A one-dimensional cluster A₂BC with contact forces

The real line holds two bosons A of mass 3, one particle B of mass 3 and one particle C of mass 1. H = Σpᵢ²/2mᵢ + Σgᵢⱼδ(xᵢ − xⱼ) over six pairs (ħ = 1), where g(AA) = 1, g(AB) = −1, g(AC) = −1 and g(BC) = −1. Is A₂BC stable, and where is the bottom E of its spectrum?

Decimal bounds, including those on the margin of stability, are rounded outwards (lower ones down, upper ones up). Percentages come from the printed bounds.

A pair of reduced mass μ has the cusp exp(−κ|x|), with κ = −μg: κ(AA) = −1 × 3/2 = −3/2, κ(AB) = 1 × 3/2 = 3/2, κ(AC) = 1 × 3/4 = 3/4 and κ(BC) = 1 × 3/4 = 3/4. So AB is bound at −½ × 3/2 × 1 = −3/4, AC is bound at −½ × 3/4 × 1 = −3/8 and BC is bound at −½ × 3/4 × 1 = −3/8.

Hall–Post: the internal kinetic energy is the sum of the pairs' relative ones with weights (mᵢ + mⱼ)/10, and each weight divides that pair's energy. Dropping the AA repulsion leaves E ≥ −2 × (3/4)/(3/5) − 2 × (3/8)/(2/5) − (3/8)/(2/5) = −85/16 = −5.3125.

Barta: E is at least the least Hψ/ψ of any positive ψ. The product ψ of the six cusps cancels every δ, and decays in each gap at the rate a = Σκ of the pairs spanning it. With vᵢ = −∂ᵢ ln ψ/mᵢ, the six orderings up to reflection have
ordering | a | v | Hψ/ψ = −Σ½mv² | probability
AABC | 3/4, 9/2, 9/4 | −1/4, −5/4, 3/4, 9/4 | −3/32 − 75/32 − 27/32 − 81/32 = −93/16 | 1/16
AACB | 3/4, 9/2, 15/4 | −1/4, −5/4, 3/4, 5/4 | −3/32 − 75/32 − 9/32 − 75/32 = −81/16 | 3/80
ABAC | 3/4, 3/2, 9/4 | −1/4, −1/4, −1/4, 9/4 | −3/32 − 3/32 − 3/32 − 81/32 = −45/16 | 3/16
ABCA | 3/4, 3/2, 3/4 | −1/4, −1/4, 3/4, 1/4 | −3/32 − 3/32 − 9/32 − 3/32 = −9/16 | 9/16
ACAB | 3/4, 3/2, 15/4 | −1/4, −3/4, −3/4, 5/4 | −3/32 − 9/32 − 27/32 − 75/32 = −57/16 | 9/80
BAAC | 15/4, 3/2, 9/4 | −5/4, 3/4, −1/4, 9/4 | −75/32 − 27/32 − 3/32 − 81/32 = −93/16 | 3/80
The least value, in AABC and BAAC, proves E ≥ −93/16 = −5.8125. The probabilities go as 1/Πa, and averaging gives E ≤ −129/64 ≤ −2.0156.

The v need not be a gradient. Squaring ∂ᵢ + mᵢvᵢ proves E ≥ −max Σ½mv² whenever the separation speeds of two neighbours, before and after their exchange, add up to at least −2g: −2 for AA, 2 for AB, 2 for AC and 2 for BC. The optimum rounds to this, with v reversed and negated in mirror images.
ordering | v | Σ½mv²
AABC | 0, −1, 0.43, 1.71 | 3.2394
AACB | −0.06, −1.06, 0.29, 1.01 | 3.263
ABAC | −0.75, −0.26, 0.31, 2.08 | 3.2525
ABCA | −0.98, −0.25, 0.75, 0.98 | 3.2562
ACAB | −0.78, −0.76, −0.11, 1.16 | 3.23795
BAAC | −0.86, 0.65, −0.35, 1.63 | 3.25535
In AABC, for instance, AA has 2 × (−1) = −2, AB has 1.43 + 0.57 = 2 with ABAC and BC has 1.28 + 0.72 = 2 with AACB. Hence E ≥ −3.263.

For an upper bound, let the rate in a gap depend freely on the two groups that it separates: a = 1.8 for A–ABC, 3.5 for B–A₂C, 2 for C–A₂B, 4.1 for A₂–BC and 2.4 for AB–AC.
ordering | probability | v | Σ½mv² | contacts Σga
AABC | 0.1422 | −0.6, −23/30, 0.7, 2 | 4.157 | 1.8 − 4.1 − 2 = −4.3
AACB | 0.0813 | −0.6, −23/30, 0.6, 7/6 | 3.643 | 1.8 − 4.1 − 3.5 = −5.8
ABAC | 0.2429 | −0.6, −0.2, 2/15, 2 | 2.627 | −1.8 − 2.4 − 2 = −6.2
ABCA | 0.2699 | −0.6, −0.2, 0.6, 0.6 | 1.320 | −1.8 − 2.4 − 1.8 = −6
ACAB | 0.1388 | −0.6, −0.6, −11/30, 7/6 | 2.963 | −1.8 − 2.4 − 3.5 = −7.7
BAAC | 0.1249 | −7/6, 11/30, 2/15, 2 | 4.270 | −3.5 + 2.4 − 2 = −3.1
The unrounded entries give E ≤ −2.8381, and sums of 3, 8 and 24 such functions, with identical particles told apart and then symmetrized, give −2.8628, −2.9445 and −2.9544 (1.5 s).

Against E ≤ −2.9544, relative gaps are 80% for Hall–Post, 97% for Barta and 10% for the unrounded v, whose bound is −3.2502 (20 ms). Dropping the AA repulsion lowers that to −3.884. Uncertified, the optimum's multipliers (and the trial state) give probability 0.210 (0.240) to ABAC, 0.149 (0.223) to ABCA and 0.211 (0.161) to AABC, the trial state's three likeliest orderings, while ⟨δ⟩ is 0.13 (0.59) for AA, 1.54 (1.54) for AB, 1.13 (1.10) for AC and 1.27 (1.25) for BC.

The same bound on the fragments gives thresholds of at least −1.9728 for A + ABC, at least −1.3334 for C + A₂B, −9/8 for AB + AC, at least −0.8188 for B + A₂C and −3/8 for A₂ + BC. So A₂BC is stable, by at least 0.9816, or about 33% of |E|.